13 repelling beads joined by 16 springs

Classical beads a to m move in three dimensions. Each of the springs ab, ae, bc, bf, cd, ce, cg, ef, gh, hi, hj, hl, jk, jm, kl, lm has the energy r²/2, and each of the 78 pairs of beads adds 1/r, r being their distance. Springs can cross. Enclose the lowest energy E₀.

Bounds are rounded outwards (lower ones down, upper ones up), the best c down, and energies in other dimensions up. Unless stated otherwise, gaps come from the printed bounds, and shares of the gap are rounded so that they add up.

For any w > 0, 1/r ≥ m(w) − wr²/2 with m = (3/2)w^(1/3), and equality at w = 1/r³. Giving each pair a weight w leaves Σ m(w) plus a quadratic form in the positions, with the matrix Ω = L − L(w), where L is the springs' graph Laplacian and L(w) that of the weights. So Ω ⪰ 0 proves E₀ ≥ Σ m(w).

Equal weights. The degrees are 2, 3, 4, 1, 3, 2, 2, 4, 1, 3, 2, 3, 2, and det(λ − L) = λ(λ − 2)²(λ − 3)²(λ⁴ − 10λ³ + 28λ² − 19λ + 2)(λ⁴ − 12λ³ + 46λ² − 63λ + 26). Its lowest nonzero root, 0.12849, must cover the eigenvalue 13w of L(w), so w = 0.009883 (rounded down) and E₀ ≥ 25.10.

Paths. There are 16, 19, 14, 13, 12, 4 pairs at graph distances D = 1, 2, 3, 4, 5, 6. Try w = c/D³. By Cauchy–Schwarz a pair's r² is at most D times the sum of r² along a shortest path, so it loads each spring there by c/D², shared equally among such paths. The loads, divided by c, are
cg gh: 1 + 4/4 + 8/9 + 13/16 + 12/25 + 4/36 = 4.2925
bc ce hj hl: 1 + (10/3)/4 + 3/9 + 4/16 + 5/25 + 2/36 = 2.6722
cd hi: 1 + 3/4 + 3/9 + 3/16 + 2/25 = 2.3508
ab ae bf ef jk jm kl lm: 1 + (4/3)/4 + 1/9 + (1/2)/16 + (3/2)/25 + 1/36 = 1.5635
Loads up to 1 keep Ω ⪰ 0, so c ≈ 0.2330. The unrounded c gives m ≈ 0.9230, 0.4615, 0.3077, 0.2307, 0.1846, 0.1538 and E₀ ≥ 33.67. Testing Ω directly allows c = 0.3196, for 37.41.

Free weights. E is convex in the Gram matrix of the beads, so its minimum in 12 dimensions is easy to find, and its unrounded distances give the best w, here rounded down.
pairs | D | r | w | m | r in 3D
ab ae bf ef jk jm kl lm | 1 | 1.169 | 0.626 | 1.2832 | 1.16–1.17
bc ce hj hl | 1 | 1.461 | 0.32 | 1.0260 | 1.46–1.47
cd hi | 1 | 1.284 | 0.472 | 1.1679 | 1.28
cg gh | 1 | 1.864 | 0.154 | 0.8040 | 1.87
ac cf hk hm | 2 | 2.150 | 0.1 | 0.6962 | 2.16–2.17
af km | 2 | 1.523 | 0.282 | 0.9837 | 1.50
bd de ij il | 2 | 2.266 | 0.0859 | 0.6618 | 2.28
be jl | 2 | 1.160 | 0.639 | 1.2920 | 1.16
bg eg gj gl | 2 | 3.164 | 0.0315 | 0.4737 | 3.18
ch | 2 | 3.728 | 0.0193 | 0.4024 | 3.73
dg gi | 2 | 2.354 | 0.0766 | 0.6370 | 2.32
ad df ik im | 3 | 2.874 | 0.0421 | 0.5218 | 2.59–3.18
ag fg gk gm | 3 | 3.839 | 0.0176 | 0.3902 | 3.68–4.03
bh cj cl eh | 3 | 4.988 | 0.00805 | 0.3006 | 5.00–5.01
ci dh | 3 | 4.038 | 0.0151 | 0.3708 | 4.01
ah ck cm fh | 4 | 5.644 | 0.00556 | 0.2657 | 5.43–5.89
bi dj dl ei | 4 | 5.201 | 0.0071 | 0.2883 | 5.04–5.32
bj bl ej el | 4 | 6.239 | 0.00411 | 0.2403 | 6.15–6.35
di | 4 | 4.432 | 0.0114 | 0.3376 | 4.36
ai dk dm fi | 5 | 5.823 | 0.00506 | 0.2575 | 5.54–6.07
aj al bk bm ek em fj fl | 5 | 6.888 | 0.00305 | 0.2175 | 6.56–7.16
ak am fk fm | 6 | 7.534 | 0.00233 | 0.1989 | 7.14–8.05
Ω has the diagonal 0.285, 0.642, 2.472, 0.145, 0.642, 0.285, 1.342, 2.472, 0.145, 0.642, 0.285, 0.642, 0.285, and exact elimination finds only the positive pivots 0.285, 0.151, 0.446, 0.004, 0.005, 0.002, 0.244, 0.317, 0.003, 0.01, 0.003, 0.003. So E₀ ≥ 44.540. Weights of 14 digits (0.04 s) give 44.567, and with the best of 150 descents in 3D,
44.567 ≤ E₀ ≤ 44.604.

Relative to the upper bound, the gap is 44% with equal weights, 25% with paths, 16% with the best c and 0.083% with free weights. The relaxed optimum spans 7 dimensions (numerically), with Σx² = 107, 3.68, 2.52, 1.16, 1.16, 0.673, 0.673 along its principal axes. The trial has Σx² = 108, 5.38, 4.02. Of the gap, from unrounded values, 1.1% is the quadratic form Ω, and the tangents lose 98.9%, led by the rows of ad (62.4%), ag (8.8%) and aj (6.3%). The best energies found in 1D (55.990) and in 2D (45.390) obey the same bound.